Model of an ion on its second red and first blue sidebands: lowest level of a sector

A doublet (σz = ±1, σ₊ = σ₋† = |↑⟩⟨↓|) couples to an untruncated oscillator a. In units of a's quantum,
H = a†a + 0.25σz + 0.2(a²σ₊ + a†²σ₋) + (a†σ₊ + aσ₋).
Enclose the lowest energy E among the states that H connects to |0,↓⟩ (no quanta).

Bounds, which may include a small safety margin, are rounded outwards (lower ones down, upper ones up). Gaps, misses and percentage errors come from the printed numbers.

a²σ₊ annihilates |0,↓⟩, and a†σ₊ and a†²σ₋ alternately generate |0,↓⟩, |1,↑⟩, |3,↓⟩, |4,↑⟩, |6,↓⟩, …. In this chain d(n) = ⟨n|H|n⟩ and β(n) = ⟨n−1|H|n⟩², counting sites from 0.
|3j,↓⟩: d(2j) = 3j − 0.25, β(2j) = 0.04(3j)(3j−1).
|3j+1,↑⟩: d(2j+1) = (3j+1) + 0.25 = 3j + 1.25, β(2j+1) = 3j+1.
Thus d = −0.25, 1.25, 2.75, 4.25, 5.75, 7.25, 8.75, 10.25, … and β = 0, 1, 0.24, 4, 1.2, 7, 2.88, 10, ….

For any weight q > 0, a link can lower the energy by at most qψ(n)² + (β/q)ψ(n−1)², by a completed square. So H ≥ diag R, with R(n) = d(n) − q(n) − β(n+1)/q(n+1) and q(0) = 0. The weights q(2j) = 0.8(3j) and q(2j+1) = 0.8(3j+1) give
R(2j) = 3j − 0.25 − 0.8(3j) − 1.25 = 0.6j − 1.5,
R(2j+1) = 3j + 1.25 − 0.8(3j+1) − 0.05(3j+2) = 0.45j + 0.35.
So R = −1.5, 0.35, −0.9, 0.8, −0.3, … and E ≥ R(0) = −1.5.

Now keep sites 0 to 4 exact. For the tail, q(2j) = 0.625(3j) and q(2j+1) = 0.625(3j+1) give
R(2j) = 3j − 0.25 − 0.625(3j) − 1.6 = 1.125j − 1.85,
R(2j+1) = 3j + 1.25 − 0.625(3j+1) − 0.064(3j+2) = 0.933j + 0.497.
Beyond site 4, R(n) ≥ R(6) = 1.525 ≥ x = −0.77, so there the pivots of H − x, eliminated inwards by p(n) = d(n) − x − β(n+1)/p(n+1), are at least q(n). From q(5) = 4.375, rounding down:
p(4): 6.52 − 7/4.375 → 4.92
p(3): 5.02 − 1.2/4.92 → 4.776
p(2): 3.52 − 4/4.776 → 2.682
p(1): 2.02 − 0.24/2.682 → 1.93
p(0): 0.52 − 1/1.93 → 0.001
All are positive, so E ≥ −0.77. The state ψ = (20, −10, 2, −1) has Σψ² = 505 and Σdψ² = −100 + 125 + 11 + 4.25 = 40.25, and the links subtract 2(200√1 + 20√0.24 + 2√4) ≥ 427.59, so ⟨H⟩ ≤ (40.25 − 427.59)/505 ≤ −0.767.

The coupling lowers the level by S = d(0) − E ≈ 0.518. Each row is a separate certificate, whose pivots keep more digits than the worked ones.
last site kept | lower (pivots) | upper (chain cut there) | gap/S | time
1 | −0.777 | −0.749 | 0.054 | 3 ms
2 | −0.776 | −0.763 | 0.025 | 3 ms
3 | −0.76853 | −0.76814 | 7.5e-4 | 4 ms
4 | −0.768431 | −0.768357 | 1.4e-4 | 3 ms
6 | −0.76839391 | −0.76839356 | 6.8e-7 | 4 ms
7 | −0.768393758 | −0.768393743 | 2.9e-8 | 4 ms

The bound −1.5 misses by 141% of S, of which 54% is ⟨R⟩ − R(0) and 46% the dropped squares. Uncertified, ⟨a†a⟩ ≈ 0.236 and ⟨σz⟩ ≈ −0.577.

Second-order perturbation theory about site 0 gives −0.25 − 1/1.5 ≈ −0.917, which is too low by 29% of S. Fourth order adds (1/1.5²)(1/1.5 − 0.24/3) ≈ 0.261, and the sum, −0.656, is too high by 22% of S.

With the couplings scaled by λ, new round weights, and the miss and S taken from each row's upper bound:
λ | bound from the least R | E | its miss/S
0.25 | −0.3500 | [−0.2907, −0.2906] | 146%
0.5 | −0.563 | [−0.404, −0.403] | 105%
1.5 | −2.750 | [−1.250, −1.249] | 150%
2 | −5.25 | [−1.89, −1.88] | 207%
3 | −14.65 | [−5.74, −5.73] | 163%